Order of two Bloch levels at k = (0, 1, 0) in a base-centred monoclinic lattice with space group Cc

A particle in the infinite continuum has H = −∇² + V, with

V = 0.3 C₁ + 0.2 C₂ − 0.1 C₃
C₁ = sin x cos y
C₂ = cos(x − z) sin y
C₃ = sin 2x

The coordinates are the phases bᵢ·r of the conventional cell's reciprocal basis, so ∇² = ∂x² + 0.5∂x∂z + 0.75∂y² + 2∂z², with energies in units of ħ²b₁²/2m. Reciprocal vectors G = (h, j, l) have integer entries with h + j even, and |G|² = h² + 0.5hl + 0.75j² + 2l².

At Bloch vector k = (0, 1, 0), sector A is even under (x, y, z) → (x, −y, z + π). Sector B is odd under (x, −y, z + π). Bound their lowest levels, E_A and E_B, and Δ = E_B − E_A.

Bounds and percentage ranges are rounded outwards (lower limits down, upper ones up). Percentages, and bounds on Δ for this V, come from the printed numbers.

Term by term V ≥ −(0.3×1 + 0.2×1 + 0.1×1) = −0.6, and subdividing the cell proves V ≥ v = −0.415.

Sector A has symmetrized waves of kinetic energy 0.75, 1, 1, …, of which ten are needed.

function | kinetic energy t | mean square
f₁ = cos y | 0.75 | 1/2
f₂ = cos x | 1 | 1/2
f₃ = sin x | 1 | 1/2
f₄ = sin y sin z | 2.75 | 1/4
f₅ = sin x cos 2y | 4 | 1/4
f₆ = cos 2x cos y | 4.75 | 1/4
f₇ = sin 2x cos y | 4.75 | 1/4
f₈ = cos(x − z) sin 2y | 5.5 | 1/4
f₉ = sin(2x − z) sin y | 5.75 | 1/4
f₁₀ = cos 3x | 9 | 1/2

C₁f₁ = (1/2) f₃ + (1/2) f₅
C₂f₁ = (1/2) f₈
C₃f₁ = f₇
Vf₁ = 0.15 f₃ + 0.15 f₅ − 0.1 f₇ + 0.1 f₈
C₁f₃ = (1/2) f₁ − (1/2) f₆
C₂f₃ = (1/2) f₄ + (1/2) f₉
C₃f₃ = (1/2) f₂ − (1/2) f₁₀
Vf₃ = 0.15 f₁ − 0.05 f₂ + 0.1 f₄ − 0.15 f₆ + 0.1 f₉ + 0.05 f₁₀

So f₁ has energy θ = 0.75, and squared couplings (after normalization) w₃ = 0.15² = 0.0225, w₅ = 0.15²/2 = 0.01125, w₇ = 0.1²/2 = 0.005 and w₈ = 0.1²/2 = 0.005. Orthogonal to f₁ and f₃, H ≥ t + v ≥ 1 − 0.415 = 0.585. So E = 0.576 is a lower bound if the Schur complement of H − E on f₁ and f₃ is nonnegative. Each other function lowers that by at most the product of its couplings over t + v − E, which leaves 1/2 × [[a, b], [b, c]], with
a = 0.174 − 0.01125/3.009 − 0.005/3.759 − 0.005/4.509 ≥ 0.1678
c = 0.424 − 0.0025/0.009 − 0.005/1.759 − 0.01125/3.759 − 0.005/4.759 − 0.0025/8.009 ≥ 0.139
b = 0.15
As a > 0 and ac ≥ b², E_A ≥ 0.576. From above, f₁ + u f₃ has energy (0.75 + 0.3 u + u²)/(1 + u²), and u = −0.47 gives E_A ≤ 0.680.

Sector B starts at t = 0.75, 2.5, 2.5, …, of which ten are needed.

function | t | mean square
g₁ = sin y | 0.75 | 1/2
g₂ = cos(x − z) | 2.5 | 1/2
g₃ = cos y sin z | 2.75 | 1/4
g₄ = sin(x + z) | 3.5 | 1/2
g₅ = sin x sin 2y | 4 | 1/4
g₆ = sin 2x sin y | 4.75 | 1/4
g₇ = cos(x − z) cos 2y | 5.5 | 1/4
g₈ = sin(2x − z) cos y | 5.75 | 1/4
g₉ = sin(3x − z) | 9.5 | 1/2
g₁₀ = cos(2x − 2z) sin y | 10.75 | 1/4

C₁g₁ = (1/2) g₅
C₂g₁ = (1/2) g₂ − (1/2) g₇
C₃g₁ = g₆
Vg₁ = 0.1 g₂ + 0.15 g₅ − 0.1 g₆ − 0.1 g₇
C₁g₂ = (1/2) g₃ + (1/2) g₈
C₂g₂ = (1/2) g₁ + (1/2) g₁₀
C₃g₂ = (1/2) g₄ + (1/2) g₉
Vg₂ = 0.1 g₁ + 0.15 g₃ − 0.05 g₄ + 0.15 g₈ − 0.05 g₉ + 0.1 g₁₀

Here θ = 0.75, and w₂ = 0.1² = 0.01, w₅ = 0.15²/2 = 0.01125, w₆ = 0.1²/2 = 0.005 and w₇ = 0.1²/2 = 0.005. Keeping g₁ and g₂, with E = 0.7377 below 2.5 − 0.415:
a = 0.0123 − 0.01125/2.8473 − 0.005/3.5973 − 0.005/4.3473 ≥ 0.0058
c = 1.7623 − 0.01125/1.5973 − 0.0025/2.3473 − 0.01125/4.5973 − 0.0025/8.3473 − 0.005/9.5973 ≥ 1.75092
b = 0.1
As a > 0 and ac ≥ b², E_B ≥ 0.7377. From above, g₁ + u g₂ has energy (0.75 + 0.2 u + 2.5 u²)/(1 + u²), and u = −0.057 gives E_B ≤ 0.7444.

So far 0.0577 ≤ Δ ≤ 0.1684, which already puts A lower. Now let P project on a sector's n functions of least kinetic energy, listed above or not. Ritz's upper bound ignores the rest. Schur's lower bound keeps the couplings to them, but lowers V to −0.415 among them. Aronszajn's lowers W = V + 0.415 ≥ 0 to WP(PWP)⁻¹PW, and also bounds the second level, which Temple's inequality needs.

sector | n | Ritz (upper) | Schur | Aronszajn | Temple | (upper − best lower)/splitting | time
A | 1 | 0.75 | 0.49 | 0.53 | no bound | 332% | 4 ms
A | 3 | 0.6784 | 0.6714 | 0.6716 | 0.6012 | 10% | 4 ms
A | 7 | 0.6752 | 0.6719 | 0.6720 | 0.6320 | 4.8% | 4 ms
A | 16 | 0.672315 | 0.672241 | 0.672242 | 0.670366 | 0.11% | 5 ms
A | 36 | 0.6722464 | 0.6722451 | 0.6722451 | 0.6721976 | 0.0020% | 8 ms
B | 1 | 0.750 | 0.736 | 0.736 | 0.726 | 21% | 4 ms
B | 3 | 0.7444 | 0.7377 | 0.7379 | 0.7306 | 9.8% | 4 ms
B | 7 | 0.7443 | 0.7377 | 0.7379 | 0.7318 | 9.7% | 5 ms
B | 17 | 0.7385363 | 0.7385274 | 0.7385274 | 0.7384901 | 0.013% | 5 ms
B | 40 | 0.73852790 | 0.73852780 | 0.73852780 | 0.73852709 | 0.00015% | 9 ms

Hence 0.06628140 ≤ Δ ≤ 0.06628280, and A is lower. Among all the levels at this k (uncertified), E_A is band 1 and E_B is band 2.

First-order perturbation theory gives Δ = 0, missing the splitting. Second order gives 0.75 − 0.0225/0.25 − 0.01125/3.25 − 0.005/4 − 0.005/4.75 ≈ 0.65423583 for A, which is provably too low, by about 27% of |Δ|. For B it gives 0.75 − 0.01/1.75 − 0.01125/3.25 − 0.005/4 − 0.005/4.75 ≈ 0.73852154, which is provably too low, by 0.0094% to 0.0096% of |Δ|.

By Hellmann–Feynman, ⟨C⟩ is a level's slope in that term's amplitude. Every term has mean 0 in f₁ and g₁. The means in the converged states are uncertified, and the last column is proved.

term | mean in state A | in state B | Δ without the term
C₁ | −0.41 | −0.02 | [−0.00570, −0.00569]
C₂ | −0.01 | −0.07 | [0.0715, 0.0716]
C₃ | 0.05 | 0.03 | [0.0648, 0.0649]

Removing C₁ reverses the order.